Spectral gap of a quantum graph with 14 vertices and 20 wires

The wires are AB, AD, BK, CL, DF, EH, FG, GI, IJ, JK of length 1; AH, BC, CK, DE, EG, FH, IK, IL, JM, LN of length 3. The Hamiltonian is −d²/dx², with ψ continuous and outgoing slopes that add up to zero at each vertex, so λ₁ = 0. Bound the gap λ₂. Does an extra wire raise it or lower it?

Bounds are rounded outwards (lower ones down, upper ones up). Percentages and ratios come from the printed bounds.

Cutting JM or LN disconnects the graph, so rearrangement compares it only with an interval of the same length 40 (Nicaise): λ₂ ≥ π²/1600 ≥ 0.00616.

From above, take ψ linear on each wire, with A = −3, B = 1, C = 6, D = −5, E = −7, F = −5, G = −3, H = −7, I = 1, J = 2, K = 2, L = 8, M = 4, N = 12.

wire | ℓ | ∫ψ′² | ∫ψ | ∫ψ²
AB | 1 | 16 | −1 | 7/3
AD | 1 | 4 | −4 | 49/3
AH | 3 | 16/3 | −15 | 79
BC | 3 | 25/3 | 21/2 | 43
BK | 1 | 1 | 3/2 | 7/3
CK | 3 | 16/3 | 12 | 52
CL | 1 | 4 | 7 | 148/3
DE | 3 | 4/3 | −18 | 109
DF | 1 | 0 | −5 | 25
EG | 3 | 16/3 | −15 | 79
EH | 1 | 0 | −7 | 49
FG | 1 | 4 | −4 | 49/3
FH | 3 | 4/3 | −18 | 109
GI | 1 | 16 | −1 | 7/3
IJ | 1 | 1 | 3/2 | 7/3
IK | 3 | 1/3 | 9/2 | 7
IL | 3 | 49/3 | 27/2 | 73
JK | 1 | 0 | 2 | 4
JM | 3 | 4/3 | 9 | 28
LN | 3 | 16/3 | 30 | 304
all | 40 | 289/3 | 7/2 | 3157/3

With its mean removed, λ₂ ≤ (289/3)/(3157/3 − (7/2)²/40) = 46240/504973 ≤ 0.09157.

On all such functions, ∫ψ′² − 0.09∫ψ² has the diagonal (2.183, 2.183, 1.457, 2.183, 1.457, 2.183, 2.183, 1.457, 2.427, 2.183, 2.427, 1.457, 0.2433, 0.2433) and the off-diagonals −1.015 for ℓ = 1 and −0.3783 for ℓ = 3. Of its pivots 2.18, 1.71, 1.37, 1.57, 1.37, 1.48, 1.29, −0.364, 2.77, 1.81, 1.51, 0.624, 0.134, 0.0031, one is negative, so these functions' gap exceeds 0.09. The rest of a general ψ vanishes at the vertices, adds its energy without a cross term, and costs at least π²/9. By Cauchy–Schwarz, 1/λ₂ ≤ 1/0.09 + 9/π², so λ₂ ≥ 0.08317. Dividing the wires into equal elements, the same two arguments give:

length | nodes | lower | upper | width/upper | time
1 | 34 | 0.08539 | 0.08614 | 0.87% | 3 ms
1/2 | 74 | 0.08549 | 0.08568 | 0.22% | 4 ms
1/4 | 154 | 0.085518 | 0.085566 | 0.056% | 20 ms
1/8 | 314 | 0.085524 | 0.085537 | 0.015% | 70 ms

On a wire of length ℓ, a solution of energy k² is fixed by its end values, which allows an exact count. The number of levels below k² is Σ⌊kℓ/π⌋ plus the number of negative Gaussian pivots of the vertex matrix with diagonal Σ cot kℓ and off-diagonals −1/sin kℓ.

Here every kℓ is below π, so only the pivots count.

k | pivots, A to N | count
0.29244 | 7.47, 5.86, 4.70, 5.40, 4.67, 5.09, 4.42, −1.24, 9.47, 6.20, 5.16, 2.13, 0.454, 0.00017 | 1
0.29246 | 7.47, 5.86, 4.70, 5.39, 4.67, 5.09, 4.42, −1.24, 9.47, 6.20, 5.16, 2.13, 0.454, −0.00017 | 2

The count alone gives 0.085521 ≤ λ₂ ≤ 0.085533, and its lower bound is 14 times the first one. The elements' best lower bound is sharper, so in all 0.085524 ≤ λ₂ ≤ 0.085533.

An extra wire adds both a connection and some length. The same count is repeated for four of the 91 pairs of vertices, starting where the trial ψ differs most.

added | ℓ | trial ψ at its vertices | new λ₂ ≥ | new λ₂ ≤ | change of midpoint
EN | 1 | −7, 12 | 0.12484 | 0.12485 | +46%
EN | 3 | −7, 12 | 0.11512 | 0.11513 | +35%
EN | 8 | −7, 12 | 0.076461 | 0.076462 | −11%
EK | 1 | −7, 2 | 0.10893 | 0.10895 | +27%
EK | 3 | −7, 2 | 0.098464 | 0.098465 | +15%
EK | 8 | −7, 2 | 0.083815 | 0.083816 | −2.0%
BC | 1 | 1, 6 | 0.095676 | 0.095677 | +12%
BC | 3 | 1, 6 | 0.088591 | 0.088593 | +3.6%
BC | 8 | 1, 6 | 0.076648 | 0.076649 | −10%
FG | 1 | −5, −3 | 0.086239 | 0.086240 | +0.83%
FG | 3 | −5, −3 | 0.082650 | 0.082652 | −3.4%
FG | 8 | −5, −3 | 0.071947 | 0.071948 | −16%

Among these, the largest rise is 46%, for EN of length 1, and the largest fall is 16%, for FG of length 8.